Bose–Hubbard model on the body-centred cubic lattice at fixed chemical potential: moment bootstrap

Each site of the infinite body-centred cubic lattice holds any number of bosons, n = b†b. A site has 8 neighbours.
H = −Σ_⟨ij⟩ (b_i†b_j + h.c.) + 6 Σ n_i(n_i − 1) − 4 Σ n_i.
Bound e, the lowest energy per site over all particle numbers.

Bounds and proved ranges are rounded outwards (lower ends down, upper ends up). Gaps come from the rounded bounds.

For a first lower bound, dropping (b_i − b_j)†(b_i − b_j) ≥ 0 from every bond leaves 6n(n − 1) − 12n on each site. For n = 0, 1, 2, … this convex function starts 0, −12, −12, 0, so e ≥ −12.

Trial states give the upper bounds −8.381 from a mean-field product with ⟨n⟩ = 1.28 and |⟨b⟩| = 1.05; −8.403 from a product of clusters of 4 sites.

The bootstrap works with the moments of a large periodic lattice's ground state, which stays a ground state when averaged over the space group, complex conjugation and the global phase. Let 1 be a neighbour of site 0, and average over the choices. Then
e = −4⟨n⟩ + 6⟨b†²b²⟩ − 8⟨b₀†b₁⟩.
Minimizing this under constraints that the ground state obeys gives a lower bound. For any operators O, the matrix ⟨O†O′⟩ is positive (positivity), and ⟨[H, O]⟩ = 0 (stationarity). As no O can lower the energy, the matrix G(O, O′) = ½⟨O†[H, O′] + O′†[H, O]⟩ is positive too (stability). For example,
G(b, b) = 4⟨n⟩ − 12⟨b†²b²⟩ + 8⟨b₀†b₁⟩
G(b†, b†) = −4 + 20⟨n⟩ + 12⟨b†²b²⟩ − 8⟨b₀†b₁⟩
G(n, n) = 8⟨b₀†b₁⟩
G(b², b²) = −4⟨b†²b²⟩ − 24⟨b†³b³⟩ + 16⟨b₀†²b₀b₁⟩
G(b†b², b†b²) = −8⟨b†²b²⟩ − 32⟨b†³b³⟩ − 12⟨b†⁴b⁴⟩ + 16⟨b₀†²b₀b₁⟩ + 8⟨b₀†³b₀²b₁⟩
G(b†², b†²) = 8 + 160⟨n⟩ + 148⟨b†²b²⟩ + 24⟨b†³b³⟩ − 32⟨b₀†b₁⟩ − 16⟨b₀†²b₀b₁⟩
G(b, b†b²) = −8⟨b†²b²⟩ − 12⟨b†³b³⟩ + 8⟨b₀†²b₀b₁⟩

The first rung is positivity for the operators 1, b₀², b₀³, and b, b† and n on site 0 and its 8 neighbours. Later rungs add stationarity and stability, which grow with the moments in use, and these groups of operators with their adjoints (not counting any that the first rung has):
hops (16 operators): b_i†b_j, n_j on bonds at site 0
cubics (82 operators): b_i, n_i b_i, n_i b_j, b_i†b_j² on the hops' bonds
pairs (33 operators): b_i², b_i b_j there
quartics (49 operators): b_i†²b_i², b_i†²b_i b_j, n_i n_j there
integers: ⟨O†(n₀ − m)(n₀ − m − 1)O′⟩ is positive, for m = 0…3 and O of degree 2 or less
Each dual certificate is checked in interval arithmetic. Its residual is controlled by a priori bounds ⟨b†ᵏbᵏ⟩ ≤ 2.0, 2.0, 1.9, 2.3, … for k = 1, 2, …, which follow from G(bᵏ, bᵏ) ≥ 0.

Each row keeps the earlier constraints. Where there was a choice, the first column shows the gap that each candidate would leave, and the best was taken. Gaps to −8.403 are relative to the size of the best trial state's hopping energy, which is 8.81.
gap if added | added | moments | largest matrix | e ≥ | gap | seconds (other candidates excluded)
– | first rung | 11 | 10 | −13.501 | 58% | 0.03
– | stationarity and stability | 18 | 10 | −13.501 | 58% | 0.03
hops 11%, cubics 16%, pairs 58%, quartics 41%, integers 41% | hops | 87 | 26 | −9.395 | 11% | 0.1
cubics 6.5%, pairs 8.1%, quartics 5.4%, integers 11% | quartics | 215 | 75 | −8.882 | 5.4% | 0.5
cubics 4.5%, pairs 5.4%, integers 5.0% | cubics | 611 | 75 | −8.797 | 4.5% | 3
pairs 4.5%, integers 4.4% | integers | 611 | 75 | −8.795 | 4.4% | 4
– | pairs | 611 | 75 | −8.793 | 4.4% | 4
The last rung has 36 stationarity equations. Its gap is 8.5% without stability, 6.7% without hops, 6.5%* without quartics, 4.9% without cubics, 4.5% without stationarity, 4.5% without integers and still 4.4% without pairs. An asterisk means that the solver stalled short of the optimum, and the entry is the best that was certified with those constraints or some of them.

Some optimal moments of the first and last rungs follow. They are uncertified, and quantities at an optimum use their unrounded values. Extremizing a moment on the last rung, with the energy held below the best trial state's, proves a range for it. A dash marks a first-rung moment that isn't in e, or a range that wasn't calculated.
moment | first rung | last rung | proved range
⟨n⟩ | 1.50 | 1.30 | 1.16 to 1.38
⟨b†²b²⟩ | 0.75 | 0.91 | 0.65 to 1.07
⟨b₀†b₁⟩ | 1.50 | 1.13 | 0.95 to 1.21
⟨n₀n₁⟩ | – | 1.624 | –
⟨b†³b³⟩ | – | 0.305 | –
At the last optimum, G(b, b†b²)² ≤ G(b, b) G(b†b², b†b²) reads 2.13² ≤ 3.32 × 3.69. The density is strictly between 1 and 2, which excludes a Mott insulator of integer filling. In all, −8.793 ≤ e ≤ −8.403. Fitted to the last rung's moments, the operator A ≈ b₀ + 0.7n₀b₀ − 0.19 Σ_j b_j + 0.021n₀ Σ_j b_j − 0.047 Σ_j n_j b_j has ⟨A†A⟩ = 0.000056 before rounding, against 1.3 for its first term alone, so its square is a nearly tight constraint.

With stationarity, stability, hops, quartics and cubics added, at other chemical potentials:
coefficient of Σ n | e ≥ | trial state's e | ⟨n⟩
2 | −2.61 | −2.32 | 0.59 to 0.86
−1 | −5.30 | −4.95 | 0.88 to 1.14
−7 | −13.10 | −12.65 | 1.42 to 1.66
−10 | −18.18 | −17.68 | 1.68 to 1.92